Thermal correlation of the spin-½ Kitaev–Heisenberg model on the hyperoctagon lattice at T = 25

The infinite hyperoctagon lattice has sites A, B, C and D in each cell (x,y,z). With a bare letter meaning cell 0, the bonds of type 1 are the translates of A–B and C–D(0,1,0); those of type 2 are the translates of A–C(1,0,0) and B–D; those of type 3 are the translates of A–D(0,0,−1) and B–C. Each site has Pauli matrices X, Y, Z, and H is the sum of −5 XᵢXⱼ − YᵢYⱼ − ZᵢZⱼ over bonds of type 1, −XᵢXⱼ − 5 YᵢYⱼ − ZᵢZⱼ over bonds of type 2 and −XᵢXⱼ − YᵢYⱼ − 5 ZᵢZⱼ over bonds of type 3. Bound ⟨X₁X₂⟩, where spin 1 is on A and spin 2 is on B, in any equilibrium state at temperature T = 25 that has all of H's symmetries.

Bounds are rounded outwards (lower ones down, upper ones up), unless marked "about". Gaps come from the printed numbers.

In equilibrium no local operator a can lower the free energy, which gives the energy–entropy balance ⟨a†[H,a]⟩/T ≥ ⟨a†a⟩ ln(⟨a†a⟩/⟨aa†⟩). The right side is convex, and so at least its tangent (1 + t)⟨a†a⟩ − c⟨aa†⟩ whenever c ≥ eᵗ.

Number the nearby sites 3 = C(1,0,0), 4 = D(0,0,−1), 5 = D, 6 = C. Then [H, X₁] = 2iZ₁Y₂ − 2iY₁Z₂ + 10iZ₁Y₃ − 2iY₁Z₃ + 2iZ₁Y₄ − 10iY₁Z₄ and [H, Z₁] = 10iY₁X₂ − 2iX₁Y₂ + 2iY₁X₃ − 10iX₁Y₃ + 2iY₁X₄ − 2iX₁Y₄, and so on. Symmetry, with complex conjugation, reduces the averages needed below to m₁ = ⟨X₁X₂⟩, m₂ = ⟨Z₁Z₂⟩, m₃ = ⟨X₂X₃⟩ and m₄ = ⟨Z₂Z₃⟩. Each inequality is scaled to whole numbers.

For a lower bound:
a = −iY₂ + X₁Z₂ − iY₁ + Z₁X₂ has ⟨a†a⟩ = 4 − 4m₁ + 8m₂, ⟨aa†⟩ = 4 + 4m₁ and ⟨a†[H,a]⟩ = −32 + 112m₁ − 32m₂ + 64m₃ + 16m₄, and with t = −1/8, c = 23/26 gives −807 + 7487m₁ − 5382m₂ + 1664m₃ + 416m₄ ≥ 0.
a = −iY₂ + X₁Z₂ + iY₁ − Z₁X₂ has ⟨a†a⟩ = 4 − 4m₁ − 8m₂, ⟨aa†⟩ = 4 + 4m₁ and ⟨a†[H,a]⟩ = −48 + 128m₁ + 128m₂ − 96m₃ − 16m₄, and with t = −1/4, c = 11/14 gives −311 + 1971m₁ + 1946m₂ − 672m₃ − 112m₄ ≥ 0.
Added with weights 3, 8, these make −4909 + 38229m₁ − 578m₂ − 384m₃ + 352m₄ ≥ 0. As no m exceeds 1 in size, m₁ ≥ 3595/38229, about 0.094.

For an upper bound:
a = X₁X₂ + Y₁Y₂ + Z₁Z₂ has ⟨a†a⟩ = 3 − 2m₁ − 4m₂, ⟨aa†⟩ = 3 − 2m₁ − 4m₂ and ⟨a†[H,a]⟩ = 80m₁ + 32m₂ − 96m₃ − 16m₄, and with t = 0, c = 1 gives 5m₁ + 2m₂ − 6m₃ − m₄ ≥ 0.
a = −iY₂ − X₁Z₂ − iY₁ − Z₁X₂ has ⟨a†a⟩ = 4 + 4m₁, ⟨aa†⟩ = 4 − 4m₁ + 8m₂ and ⟨a†[H,a]⟩ = 32 + 112m₁ + 32m₂ + 16m₃, and with t = 1/2, c = 5/3 gives 73 − 307m₁ + 548m₂ + 24m₃ ≥ 0.
a = −iY₂ − X₁Z₂ + iY₁ + Z₁X₂ has ⟨a†a⟩ = 4 + 4m₁, ⟨aa†⟩ = 4 − 4m₁ − 8m₂ and ⟨a†[H,a]⟩ = 48 + 128m₁ + 32m₂ + 16m₃, and with t = 1, c = 11/4 gives 123 − 347m₁ − 518m₂ + 16m₃ ≥ 0.
Added with weights 74, 11, 12, these make 2279 − 7171m₁ − 40m₂ + 12m₃ − 74m₄ ≥ 0. As no m exceeds 1 in size, m₁ ≤ 2405/7171, about 0.335.

Imposing this for every a on k connected sites, at 12 equally spaced t up to ±0.6875, with stationarity and positive density matrices on k + 1 sites, is a semidefinite program. Gaps are relative to a 14-site cluster's uncertified 0.19.
k | shapes of k sites | unknown averages | m₁ ≥ | m₁ ≤ | gap | time
1 | 1 | 2 | −0.254 | 1.000 | 660% | 0.09 s
2 | 1 | 4 | 0.125 | 0.302 | 93% | 0.1 s
3 | 1 | 41 | 0.143 | 0.249 | 56% | 0.8 s

At k = 3, the range is [−0.578, 0.578] without the balance inequalities, [0.143, 0.497] with only the negative t, [0.123, 0.249] with only the positive t, and [0.141, 0.251] with four t up to ±0.5625. Leaving out stationarity changes neither end by as much as 0.001. At other temperatures, with the t spaced to suit, it is [0.045, 0.054] at T = 100, [0.084, 0.115] at T = 50, [0.211, 0.481] at T = 25/2 and [0.266, 0.578] at T = 25/4.